Eight spin-polarized electrons on Haldane's sphere at 2l = 16 with Coulomb repulsion in the n = 2 level

N = 8 spin-polarized electrons share the 17 orbitals of one Landau level on a sphere, a finite shell with l = 8. That is the value 2l = (5/2) N − 4 of Jain's ν = 2/5 state. With n_m the number of pairs of angular momentum 2l − m (m odd), and Haldane's pseudopotentials V_m as coefficients,
H = 0.4708 n₁ + 0.4376 n₃ + 0.379 n₅ + 0.309 n₇ + 0.2766 n₉ + 0.2581 n₁₁ + 0.2475 n₁₃ + 0.2421 n₁₅.
These are the rounded values for 1/r (in units of e²/εℓ) in the n = 2 Landau level, with r the chord in magnetic lengths ℓ and radius √6. There is no neutralizing background. Bound the ground-state energy E.

Bounds are rounded outwards (lower ones down, upper ones up), and the certificate's constant down. Gaps come from the printed numbers, and the shares of the excess are rounded to sum to 100%.

The 8 numbers n_m ≥ 0 sum to 28. Spread evenly over the pair states they give 10.386, the mean energy of all 24,310 states. The occupations 11110000000001111 of the L_z orbitals give E ≤ 10.064. An unrestricted determinant (0.1 s) gives E ≤ 10.053. The best vector in 910 occupation states (60 ms) gives E ≤ 9.959. Gaps to the best upper bound are given as shares of the 0.427 gained below that mean.

Minimizing ⟨H⟩ over mean n_m, under conditions that every state obeys, bounds E from below. The rank-k density multipole has the square G_k = 8 + 2 Σ R_k(m) n_m ≥ 0, where the 6j symbol in R_k(m) = 17(−1)^m{8 8 16−m; 8 8 k} makes it a polynomial in x = (16 − m)(17 − m)/144 − 1: R₁ = x, R₂ = (144 x² + x − 48)/95.
With G₁ alone, the minimum 9.661 has n₁ = 6.24 and n₇ = 21.76, where R₁ ≈ 0.667, −0.375 and G₁ = 0. Dually, with rounded multipliers, every V_m ≥ 0.3672 + 0.1553 R₁, and Σ R_k n_m ≥ −4, so E ≥ 28·0.3672 − 4·0.1553 ≥ 9.660.
With G₁ and G₂ alone, the minimum 9.674 has n₁ ≈ 6.91, n₇ ≈ 18.15 and n₉ ≈ 2.95, where R₂ ≈ 0.175, −0.296, 0.054 and G₁ = G₂ = 0. Dually, again with rounded multipliers, every V_m ≥ 0.3684 + 0.1511 R₁ + 0.0093 R₂, so E ≥ 28·0.3684 − 4·0.1604 ≥ 9.673.
With G₁, …, G₄ alone, the minimum 9.680 has n₁ ≈ 6.82, n₇ ≈ 19.39, n₉ ≈ 1.30 and n₁₅ ≈ 0.492, where R₄ ≈ −0.456, −0.039, −0.420, 0.861 and G₁ = G₂ = G₄ = 0.
With G₁, …, G₅ alone, the minimum 9.832 has n₁ ≈ 4.91, n₃ ≈ 4.47, n₇ ≈ 14.03, n₉ ≈ 2.46 and n₁₁ ≈ 2.14, where R₅ ≈ −0.456, 0.371, −0.336, 0.149, 0.431 and G₁ = G₂ = G₄ = G₅ = 0.
Each row gives the bound, and the multipole that its minimum violates most, both from unrounded n_m.
conditions | E ≥ | gap | worst multipole | time
G_k, k ≤ 1 | 9.661 | 70% | G₅ = −12 | <1 ms
G_k, k ≤ 2 | 9.674 | 67% | G₅ = −9.6 | <1 ms
G_k, k ≤ 3 | 9.674 | 67% | G₅ = −9.6 | <1 ms
G_k, k ≤ 4 | 9.680 | 65% | G₅ = −12 | <1 ms
G_k, k ≤ 5 | 9.832 | 30% | G₈ = −2.9 | <1 ms
G_k, k ≤ 6 | 9.832 | 30% | G₈ = −2.9 | 1 ms
G_k, k ≤ 8 | 9.843 | 27% | G₁₃ = −0.42 | 2 ms
G_k, k ≤ 10 | 9.843 | 27% | G₁₃ = −0.42 | 2 ms
G_k, k ≤ 12 | 9.843 | 27% | G₁₃ = −0.42 | 2 ms
G_k, k ≤ 16 | 9.844 | 27% | all ≥ 0 | 3 ms
Onsager's choice, subtracting the potential's own multipole expansion, gives 9.040 (gap 215%).

A rounded certificate for the full linear program subtracts
0.0833 G₁ + 0.0125 G₄ + 0.0133 G₅ + 0.0037 G₈ + 0.0007 G₁₃
from H, leaving the constant −0.90800 and pair energies ≥ 0.38397. So E ≥ 28·0.38397 − 0.90800 ≥ 9.843. The best trial state's excess of 0.116 over that sits, by unrounded values, in G₅ (30%), G₄ (28%), n₁₃ (18%), n₁₅ (11%) and G₈ (10%), with the other 3% in smaller terms. The unrounded certificate, which isn't printed, proves the stronger 9.844.

For cubic O, O†O + OO† has no three-body part, so it constrains the n_m too. Its positivity for O = a†a†a† (T1: 19 blocks up to 3×3, 40 ms) gives 9.907 (gap 12%). Adding O = a†a†a (T2: 23 blocks up to 8×8, 80 ms) gives 9.931 (gap 6.6%). In all, 9.931 ≤ E ≤ 9.959, with the lower bound from the run with T2, whose own certificate isn't printed.

The mean n_m at each optimum, and the structure factor from all the unrounded n_m (uncertified):
m | x | spread evenly | linear program | + T1, T2 | best trial
1 | 0.67 | 6.38 | 5.26 | 5.53 | 6.29
3 | 0.26 | 5.56 | 3.48 | 3.46 | 3.78
5 | −0.08 | 4.74 | 1.53 | 3.66 | 2.92
7 | −0.38 | 3.91 | 12.26 | 8.24 | 6.78
9 | −0.61 | 3.09 | 3.47 | 3.16 | 2.37
11 | −0.79 | 2.26 | 2.00 | 2.99 | 3.72
13 | −0.92 | 1.44 | 0 | 0.69 | 1.45
15 | −0.99 | 0.62 | 0 | 0.27 | 0.70
G_k/8 for k = 1, …, 12, linear program: 0, 0.05, 2.02, 0, 0, 1.29, 0.98, 0, 0.43, 1.53, 1.07, 0.15.
+ T1, T2: 0.00, 0.40, 1.43, 0.28, 0.29, 0.77, 0.88, 0.44, 0.52, 1.16, 0.77, 0.27.
Best trial: 0.00, 0.92, 0.90, 0.32, 0.33, 0.63, 0.85, 0.40, 0.44, 1.17, 0.78, 0.33.

Adding ⟨H⟩ ≤ 9.959 and extremizing each quantity proves that every ground state has 4.68 ≤ ⟨n₁⟩ ≤ 7.26, 2.39 ≤ ⟨n₃⟩ ≤ 5.03, 3.53 ≤ ⟨G₁₀⟩ ≤ 11.17 and G₁ ≤ 0.351. As L(L + 1) = 72 G₁, its angular momentum is L ≤ 4, out of a possible 36.